Bounds on He₄⁶⁺ (60° rhombus, R = 1.25 bohr) carried over from other molecules

Two electrons move in the continuum around fixed nuclei: He(1), He(2), He(3) and He(4) go round a rhombus of side R, whose angle at He(1) is 60°, where R = 1.25. In atomic units Ĥ = h₁ + h₂ + 1/r₁₂, with h = −∇²/2 − 2/r_He(1) − 2/r_He(2) − 2/r_He(3) − 2/r_He(4). Energies omit the nuclear repulsion, 5·4/1.25 + 4/2.165 ≈ 17.848. The point group is D2h, with He(1) at (1.08, 0, 0), He(2) at (0, 0.63, 0), He(3) at (−1.08, 0, 0) and He(4) at (0, −0.63, 0). How well do certified results for other charges and sizes bound the energy E of its lowest singlet and triplet, with no new integral?

Bounds are rounded outwards (lower ones down, upper ones up), with L/κ and its weighted sum rounded down and the cost of missing charge up. Percentages come from the printed numbers.

Let another molecule have the certified lower bound L, and fit on some of these centres when enlarged κ times. Scaling gives κT − ΣZ/r + 1/r₁₂ ≥ L/κ with its charges Z, where T is the kinetic energy. Averaging over equivalent placings shares those charges out. From a library of solved molecules of comparable charge and size, a linear program picks some, with weights w that use no more repulsion than Ĥ has (Σw ≤ 1), and leave a share t = 1 − Σwκ ≥ 0 of T. If charges totalling z are missing once w is rounded down, they and tT are bounded like a hydrogenic atom, which costs z²/t for singlets and 5z²/(8t) for triplets. Then E is at least Σ wL/κ less that cost. Each row names a molecule, its charges and the centres that it is put on, and κ is the first two centres' distance here over that in the molecule (rounded up if irrational).

singlets of diatomics | L | κ | Z at He(1) | Z at He(2) | L/κ | w
Li₂⁴⁺ (3, 3) on He(1), He(3) | −10.670 | 2.165064/3 ≈ 0.72169 | 3 | 0 | −14.785 | 0.533
B₂⁸⁺ (5, 5) on He(2), He(4) | −34.558 | 1.25/1 = 1.25 | 0 | 5 | −27.647 | 0.4
C₂¹⁰⁺ (6, 6) on He(1), He(3) | −44.857 | 2.165064/1.25 ≈ 1.73206 | 6 | 0 | −25.899 | 0.065
C₂¹⁰⁺ (6, 6) on He(1), He(3) | −43.354 | 2.165064/1.5 ≈ 1.44338 | 6 | 0 | −30.037 | 0.001
weighted sum |  | 0.99868805 | 1.995 | 2 | −20.6527 | 0.999

With z = 2·0.005 and t = 0.00131195, E ≥ −20.6527 − 0.0763 = −20.7290.

singlets of up to three centres | L | κ | Z at He(1) | Z at He(2) | L/κ | w
Be₂Li⁹⁺ (4, 3, 4) on He(1), He(2), He(3) | −30.427 | 1.25/0.8 = 1.5625 | 4 | 1.5 | −19.474 | 4/13
He₃⁴⁺ (2, 2, 2) on He(1), He(2), He(4) | −10.830 | 1.25/1.25 = 1 | 1 | 2 | −10.830 | 1/26
He₃⁴⁺ (2, 2, 2) on He(1), He(2), He(4) | −8.049 | 1.25/2 = 0.625 | 1 | 2 | −12.879 | 15/26
Be₃¹⁰⁺ (4, 4, 4) on He(1), He(2), He(4) | −38.735 | 1.25/0.8 = 1.5625 | 2 | 4 | −24.791 | 1/13
weighted sum |  | 1 | 2 | 2 | −15.7458 | 1

No charge is missing, so E ≥ −15.7458.

singlets of up to four centres | L | κ | Z at He(1) | Z at He(2) | L/κ | w
He₃H⁵⁺ (2, 2, 2, 1) on He(1), He(2), He(3), He(4) | −11.684 | 1.25/1.25 = 1 | 2 | 1.5 | −11.684 | 0.8
Be₃¹⁰⁺ (4, 4, 4) on He(1), He(2), He(4) | −29.317 | 1.25/1.25 = 1 | 2 | 4 | −29.317 | 0.2
weighted sum |  | 1 | 2 | 2 | −15.2106 | 1

No charge is missing, so E ≥ −15.2106. From above, the library's best singlet trial function for this shape, that of He₃H⁵⁺ (2, 2, 1, 2) on He(1), He(2), He(3), He(4), with κ = 1, has T ≤ 3.971, 1/r₁₂ ≤ 1.029 and Σ1/r ≥ 2.370 at He(1), 2.750 at He(2)/He(4) and 1.542 at He(3), so E ≤ 3.971 + (1.029 − 2·2.370 − 4·2.750 − 2·1.542) ≤ −13.824.

triplets of diatomics | L | κ | Z at He(1) | Z at He(2) | L/κ | w
Li₂⁴⁺ (3, 3) on He(1), He(3) | −10.670 | 2.165064/3 ≈ 0.72169 | 3 | 0 | −14.785 | 0.654
B₂⁸⁺ (5, 5) on He(2), He(4) | −34.001 | 1.25/1 = 1.25 | 0 | 5 | −27.201 | 0.037
C₂¹⁰⁺ (6, 6) on He(2), He(4) | −49.728 | 1.25/0.8 = 1.5625 | 0 | 6 | −31.826 | 0.301
C₂¹⁰⁺ (6, 6) on He(1), He(3) | −43.352 | 2.165064/1.5 ≈ 1.44338 | 6 | 0 | −30.036 | 0.006
weighted sum |  | 0.99720804 | 1.998 | 1.991 | −20.4357 | 0.998

With z = 2·0.002 + 2·0.009 and t = 0.00279196, E ≥ −20.4357 − 0.1084 = −20.5441.

triplets of up to three centres | L | κ | Z at He(1) | Z at He(2) | L/κ | w
He₃⁴⁺ (2, 2, 2) on He(1), He(2), He(3) | −7.241 | 1.25/2 = 0.625 | 2 | 1 | −11.586 | 0.5
Be₃¹⁰⁺ (4, 4, 4) on He(1), He(2), He(3) | −33.378 | 1.25/0.8 = 1.5625 | 4 | 2 | −21.362 | 1/12
He₃⁴⁺ (2, 2, 2) on He(1), He(2), He(4) | −9.498 | 1.25/1.25 = 1 | 1 | 2 | −9.498 | 1/6
Be₃¹⁰⁺ (4, 4, 4) on He(1), He(2), He(4) | −35.182 | 1.25/0.8 = 1.5625 | 2 | 4 | −22.517 | 0.25
weighted sum |  | 1 | 2 | 2 | −14.7855 | 1

No charge is missing, so E ≥ −14.7855.

triplets of up to four centres | L | κ | Z at He(1) | Z at He(2) | L/κ | w
LiHe₂H⁶⁺ (2, 3, 2, 1) on He(1), He(2), He(3), He(4) | −13.854 | 1.25/1.25 = 1 | 2 | 2 | −13.854 | 1
weighted sum |  | 1 | 2 | 2 | −13.8540 | 1

No charge is missing, so E ≥ −13.8540. From above, the library's best triplet trial function for this shape, that of He₃H⁵⁺ (2, 2, 2, 1) on He(1), He(2), He(3), He(4), with κ = 1, has T ≤ 4.743, 1/r₁₂ ≤ 0.647 and Σ1/r ≥ 2.400 at He(1)/He(3), 2.419 at He(2) and 1.800 at He(4), so E ≤ 4.743 + (0.647 − 4·2.400 − 2·2.419 − 2·1.800) ≤ −12.648.

Solving this system directly shows the losses. In brackets is each bound's distance from the direct upper bound, relative to the ionization energy (the ion's ground energy, from a separate trial function, less this level's upper bound: −7.548 + 14.001 = 6.453 for ¹Ag, −7.548 + 12.822 = 5.274 for ³B₃u):

spin | direct enclosure | direct, without electron repulsion | carried lower bounds | carried upper bound
singlet | [−14.001701, −14.001576] | −15.100 (17%) | −20.7290 (104%), −15.7458 (27%), −15.2106 (19%) | −13.824 (2.8%)
triplet | [−12.8227979, −12.8227074] | −13.534 (13%) | −20.5441 (146%), −14.7855 (37%), −13.8540 (20%) | −12.648 (3.3%)